Ising model on the pyrochlore lattice, with J₁, J₂, J₃, J₄ and h

The infinite pyrochlore lattice has sites (0,0,0), (1,1,0), (1,0,1), (0,1,1), repeated with periods (2,2,0), (2,0,2) and (0,2,2), with metric R² = x² + y² + z². Each site has a spin σ = ±1, and H = Σ J σᵢσⱼ − Σ h σᵢ, counting each pair once, with couplings labelled by symmetry class.

class | R² | example | pairs per site
1 | 2 | (0,0,0) to (1,1,0) | 3
2 | 6 | (0,0,0) to (2,−1,1) | 6
3 | 8 | (0,0,0) to (−2,2,0), no site at its midpoint | 3
4 | 10 | (0,0,0) to (−3,1,0) | 6

Bound the ground-state energy per site, E₀, for (J₁, J₂, J₃, J₄, h) = (4, 1, 1, −1, 1), (−12, 7, 3, 1, 3), (−10, 6, 4, 5, 47) and (10, −3, 2, −1, 31).

With spatial averages M = ⟨σ⟩ and C = ⟨σᵢσⱼ⟩, the energy per site is E = 3J₁C₁ + 6J₂C₂ + 3J₃C₃ + 6J₄C₄ − hM. An inequality that holds in every state of a small cluster can be averaged over all the cluster's symmetry images. That makes it a linear constraint on these moments in any configuration, periodic or not. Below, a, b, c, … are the values on a cluster's sites, in order, and brackets give the classes of their pairs. Each step adds a constraint that the last optimum violates, and minimizes E again. The steps were picked from a wider search, with the final certificate known.

For (4, 1, 1, −1, 1), E = −M + 12C₁ + 6C₂ + 3C₃ − 6C₄. Term by term, E ≥ −28 at the moments (M, C₁, C₂, C₃, C₄) = (1, −1, −1, −1, 1).
On the pair a (0,0,0), b (2,−1,1) [in class 2], L₁ = ⟨(1−a)(1−b)⟩ = 1 − 2M + C₂ ≥ 0. It was −2 at the last optimum; now linear programming gives E ≥ −27 at (0, −1, −1, −1, 1).
On the equilateral triangle a (0,0,0), b (1,1,0), c (1,0,1) [all pairs in class 1], ⟨(a+b+c)²⟩ = 3 + 6C₁ ≥ 1, as the sum is odd, so L₂ = 1 + 3C₁ ≥ 0. It was −2; now E ≥ −19 at (0, −1/3, −1, −1, 1).
On (0,0,0), (−3,1,0), (0,1,1) [ac in class 1; ab, bc in 4], (a−b+c)² ≥ 1 gives L₃ = 1 + C₁ − 2C₄ ≥ 0. It was −4/3; now E ≥ −15 at (0, −1/3, −1, −1, 1/3).
On (2,2,0), (1,0,1), (3,1,2) [all pairs in class 2], (a+b+c)² ≥ 1 gives L₄ = 1 + 3C₂ ≥ 0. It was −2; now E ≥ −34/3 at (1/3, −1/3, −1/3, −1, 1/3).
On (0,0,0), (−2,2,0), (−2,0,2) [all pairs in class 3], (a+b+c)² ≥ 1 gives L₅ = 1 + 3C₃ ≥ 0. It was −2; now E ≥ −28/3 at (1/3, −1/3, −1/3, −1/3, 1/3).
On the regular tetrahedron a (0,0,0), b (1,1,0), c (1,0,1), d (0,1,1) [all pairs in class 1], ⟨(a+b+c+d−1)²⟩ = 5 − 8M + 12C₁ ≥ 1, so L₆ = 1 − 2M + 3C₁ ≥ 0. It was −2/3; now E ≥ −9 at (0, −1/3, −1/3, −1/3, 1/3).
On a (1,1,0), b (2,2,0), c (1,0,1), d (2,0,2), e (0,2,2) [ab, ac, cd in 1; ad, ae, bc, ce in 2; bd, be, de in 3], ⟨(a+b+c+d+e)²⟩ = 5 + 6C₁ + 8C₂ + 6C₃ ≥ 1, so L₇ = 2 + 3C₁ + 4C₂ + 3C₃ ≥ 0. It was −4/3; now E ≥ −23/3 at (0, −1/3, −1/3, 1/9, 1/3).
On a (4,0,0), b (1,1,0), c (2,2,0), d (1,0,1), e (4,1,1) [ae, bc, bd in 1; cd, ce in 2; ac in 3; ab, ad, be, de in 4], ⟨(b+c+d−a−e)²⟩ = 5 + 6C₁ − 2C₃ − 8C₄ ≥ 1, so L₈ = 2 + 3C₁ − C₃ − 4C₄ ≥ 0. It was −4/9; now E ≥ −7 at (0, −1/3, −1/3, 1/9, 2/9).
The certificate is E + 7 = (1/2)L₂ + (1/2)L₆ + (3/2)L₇ + (3/2)L₈, in which no term is negative. From above, a search of periodic cells suggests σ = −1 only at (0,0,0), (2,2,0), (1,5,0), (0,1,1), (3,2,1), (1,4,1), (1,3,2), (0,3,3), with periods (2,0,2), (2,4,−2), (−2,4,2) (16-site cell). Per cell 32 of 48, 48 of 96, 32 of 48 and 32 of 96 pairs are antiparallel, and the moments are (0, −1/3, 0, −1/3, 1/3), so E₀ = −7.
Relative to the ordering energy (a uniformly random configuration’s energy minus this one’s), 7, the gap went 300%, 286%, 171%, 114%, 62%, 33%, 29%, 9.5%, 0, and dropping one constraint reopens it to 14% (L₂), 7.1% (L₆), 29% (L₇) or 9.5% (L₈). The simpler choice of σ = −1 only where z ≡ 0 mod 3 (12-site cell) has moments (1/3, 1/9, −1/3, 1/9, 5/9), so the certificate's nonzero terms are L₂ = 4/3, L₆ = 2/3 and L₇ = 4/3, and it lies (1/2)·(4/3) + (1/2)·(2/3) + (3/2)·(4/3) = 3 above the lower bound.

For (−12, 7, 3, 1, 3), E = −3M − 36C₁ + 42C₂ + 9C₃ + 6C₄. With L₁ to L₈, E ≥ −60 at (1/3, 1, −1/3, −1/3, −1).
On (0,0,0), (−3,1,0) [in class 4], L₉ = ⟨(1−a)(1−b)⟩ = 1 − 2M + C₄ ≥ 0. It was −2/3; now E ≥ −59 at (0, 1, −1/3, −1/3, −1).
On (−1,−1,0), (0,0,0), (1,0,1) [ab, bc in 1; ac in 2], (a−b+c)² ≥ 1 gives L₁₀ = 1 − 2C₁ + C₂ ≥ 0. It was −4/3; now E ≥ −35 at (0, 1/3, −1/3, −1/3, −1).
On (2,1,−1), (3,−1,0), (0,0,0) [ab, ac in 2; bc in 4], (a+b+c)² ≥ 1 gives L₁₁ = 1 + 2C₂ + C₄ ≥ 0. It was −2/3; now E ≥ −32 at (1/3, 1/3, −1/3, −1/3, −1/3).
On the tetrahedron a (3,−1,0), b (2,2,0), c (1,0,1), d (4,1,1) [ac, ad, bc, bd in 2; ab, cd in 4], ⟨(a+b+c+d−1)²⟩ = 5 − 8M + 8C₂ + 4C₄ ≥ 1, so L₁₂ = 1 − 2M + 2C₂ + C₄ ≥ 0. It was −2/3; now E ≥ −31 at (0, 1/3, −1/3, −1/3, −1/3).
On a (1,1,0), b (0,1,1), c (3,2,1), d (2,0,2), e (1,3,2) [ab in 1; ac, ad, bd, be, cd, ce in 2; ae in 3; bc, de in 4], ⟨(a+b+c+d+e)²⟩ = 5 + 2C₁ + 12C₂ + 2C₃ + 4C₄ ≥ 1, so L₁₃ = 2 + C₁ + 6C₂ + C₃ + 2C₄ ≥ 0. It was −2/3; now E ≥ −59/2 at (1/6, 1/3, −1/3, −1/3, 0).
On a (1,1,0), b (2,2,0), c (1,0,1), d (0,1,1), e (2,3,1), f (2,0,2), g (3,1,2), k (0,2,2), l (1,2,3), add these lines, whose means follow the arrows:
  −(a + b + c + d + f + k) − 2(e + g + l) → −12M
  −(ab + cf + dk) → −3C₁
  2(ae + cg + dl + eg + el + gl) + af + ak + bc + bd + bg + ck + df + ek + fl → 21C₂
  ag + cl + de → 3C₃
  al + bl + ce + dg + ef + gk → 6C₄
Over 2⁹ states the least sum is −9, so L₁₄ = 3 − 4M − C₁ + 7C₂ + C₃ + 2C₄ ≥ 0. It was −2/3; now E ≥ −29 at (0, 1/3, −1/3, −1/3, 0).
The certificate is E + 29 = (3/2)L₄ + 2L₅ + (75/4)L₁₀ + (9/4)L₁₃ + (3/4)L₁₄. Take σ = −1 only at (0,0,0), (1,1,0), (1,0,1), (0,1,1), (0,2,2), (1,3,2), (1,2,3), (0,3,3), with periods (4,0,0), (0,4,0), (2,2,4) (16-site cell). Per cell 16 of 48, 64 of 96, 32 of 48 and 48 of 96 pairs are antiparallel, which matches the optimum, so E₀ = −29.
Relative to the ordering energy, 29, the gap went 107%, 103%, 21%, 10%, 6.9%, 1.7%, 0, and dropping one constraint reopens it to 1.9% (L₄), 10% (L₅), 86% (L₁₀), 5.2% (L₁₃) or 1.7% (L₁₄). For general couplings the multipliers are (J₁ + 4J₂ − 13J₄)/2 on L₄, J₃ − J₄ on L₅, (6J₄ − 6J₁ − h)/4 on L₁₀, (12J₄ − h)/4 on L₁₃ and h/4 on L₁₄. Varying J₂ alone, the proof holds for J₂ ≥ 25/4.

For (−10, 6, 4, 5, 47), E = −47M − 30C₁ + 36C₂ + 12C₃ + 30C₄. With L₁ to L₁₄, E ≥ −49 at (0, 1/2, 0, −1/3, −1).
On a (2,0,−2), b (0,2,−2), c (0,−1,−1), d (−1,0,−1), e (2,−2,0), f (−1,−1,0), g (1,1,0), k (−2,2,0), l (1,0,1), m (0,1,1), o (0,−2,2), p (−2,0,2), add:
  −2(a + b + c + d + e + f + g + k + l + m + o + p) → −24M
  ac + ag + bd + bg + ce + cg + cl + dg + dk + dm + el + fl + fm + fo + fp + km + lo + mp → 18C₂
  ab + ae + bk + eo + kp + op → 6C₃
  ad + al + bc + bm + co + dp + ef + eg + fk + gk + lp + mo → 12C₄
Over 2¹² states the least sum is −12, so L₁₅ = 2 − 4M + 3C₂ + C₃ + 2C₄ ≥ 0. It was −1/3; now E ≥ −140/3 at (0, 5/9, 1/9, −1/3, −1).
On (3,−1,0), (0,0,0), (1,0,1) [bc in 1; ac in 2; ab in 4], (a+b−c)² ≥ 1 gives L₁₆ = 1 − C₁ − C₂ + C₄ ≥ 0. It was −2/3; now E ≥ −127/3 at (1/3, 5/9, 1/9, −1/3, −1/3).
On a (3,0,−1), b (2,1,−1), c (3,−1,0), d (0,0,0), e (2,2,0), f (2,−1,1), g (0,1,1), k (3,2,1), l (2,0,2), m (3,1,2), add:
  −4(a + c + d + g + k + m) → −24M
  −(ab + cf + ek + lm) − 4dg → −8C₁
  af + bc + em + kl − (ae + bk + cl + fm) → 0, in class 2
  4(ak + cm) → 8C₃
  4(ad + cd + gk + gm) + al + bm + ce + fk → 20C₄
Over 2¹⁰ states the least sum is −20, so L₁₇ = 5 − 6M − 2C₁ + 2C₃ + 5C₄ ≥ 0. It was −4/9; now E ≥ −167/4 at (1/4, 1/2, 0, 0, −1/2).
The certificate is E + 167/4 = (47/4)L₁₀ + (13/8)L₁₂ + (31/4)L₁₅ + (9/4)L₁₆ + (17/8)L₁₇. Take σ = −1 only where x + y − z ≡ 0 mod 8 (8-site cell). Per cell 6 of 24, 24 of 48, 12 of 24 and 36 of 48 pairs are antiparallel, which matches the optimum, so E₀ = −167/4.
Relative to the ordering energy, 167/4, the gap went 17%, 12%, 1.4%, 0, and dropping one constraint reopens it to 28% (L₁₀), 4.4% (L₁₅), 0.60% (L₁₆) or 1.4% (L₁₇). Dropping just L₁₂ costs nothing. As M = 1/4 − (1/4)L₁₀ − (11/8)L₁₂ + (7/4)L₁₅ + (9/4)L₁₆ − (7/8)L₁₇, any configuration within ε of E₀ has 1/4 − (11/13)ε ≤ M ≤ 1/4 + ε.

For (10, −3, 2, −1, 31), E = −31M + 30C₁ − 18C₂ + 6C₃ − 6C₄. With L₁ to L₁₇, E ≥ −212/5 at (4/5, 1/5, 1, −1/3, 3/5).
On (0,0,0), (1,1,0) [in class 1], L₁₈ = ⟨(1−a)(1−b)⟩ = 1 − 2M + C₁ ≥ 0. It was −2/5; now E ≥ −77/2 at (1/2, 0, 1, −1/3, 1/2).
On (0,0,0), (−2,2,0) [in class 3], L₁₉ = ⟨(1−a)(1−b)⟩ = 1 − 2M + C₃ ≥ 0. It was −1/3; now E ≥ −73/2 at (1/2, 0, 1, 0, 1/2).
On the tetrahedron a (3,−1,0), b (0,0,0), c (1,0,1), d (0,1,1) [bc, bd, cd in 1; ac in 2; ab in 4; ad in a further class 5, with R² = 14], ⟨(b+c+d−a−1)²⟩ = 5 − 4M + 6C₁ − 2C₂ − 2C₄ − 2C₅ ≥ 1, so 2 − 2M + 3C₁ − C₂ − C₄ − C₅ ≥ 0. On the tetrahedron a (0,0,0), b (1,1,0), c (−1,2,1), d (−2,0,2) [ab in 1; ac, bc, cd in 2; ad in 3; bd in 5], ⟨(a+b−c+d−1)²⟩ = 5 − 4M + 2C₁ − 6C₂ + 2C₃ + 2C₅ ≥ 1, so 2 − 2M + C₁ − 3C₂ + C₃ + C₅ ≥ 0. Adding these two cancels C₅ and leaves L₂₀ = 4 − 4M + 4C₁ − 4C₂ + C₃ − C₄ ≥ 0. It was −5/2; now E ≥ −101/4 at (1/2, 0, 3/8, 0, 1/2).
On a cluster of 18 sites, optimized weights (not listed), checked on all 2¹⁸ states, give L₂₁ = 37 − 14M + 45C₁ − 54C₂ + 10C₃ − 24C₄ ≥ 0. It was −9/4; now E ≥ −349/14 at (1/2, 0, 3/7, 0, 2/7).
The certificate is E + 349/14 = (83/28)L₆ + (123/28)L₁₈ + 2L₁₉ + (18/7)L₂₀ + (1/7)L₂₁. Take σ = −1 only at (0,0,0), (2,3,1), (3,1,2), (1,2,3), with periods (4,0,0), (0,4,0), (0,0,4) (16-site cell). Per cell 24 of 48, 24 of 96, 24 of 48 and 48 of 96 pairs are antiparallel, and the moments are (1/2, 0, 1/2, 0, 0), so −349/14 ≤ E₀ ≤ −49/2. The gap, (1/7)·3 = 3/7, comes from L₂₁ = 3. The search did not close it.
Relative to the ordering energy, 49/2, the gap went 73%, 57%, 49%, 3.1%, 1.7%, and dropping one constraint widens it to 9.8% (L₆), 4.7% (L₁₈), 4.5% (L₁₉), 4.1% (L₂₀) or 3.1% (L₂₁). The simpler choice of σ = −1 only where 5x + 3y + z ≡ 0 mod 12 (12-site cell) has moments (1/2, 0, 4/9, 2/9, 2/9), so the certificate's nonzero terms are L₁₉ = 2/9, L₂₀ = 2/9 and L₂₁ = 26/9, and it lies 2·(2/9) + (18/7)·(2/9) + (1/7)·(26/9) = 10/7 above the lower bound.

The searches whose results were kept took 4 s.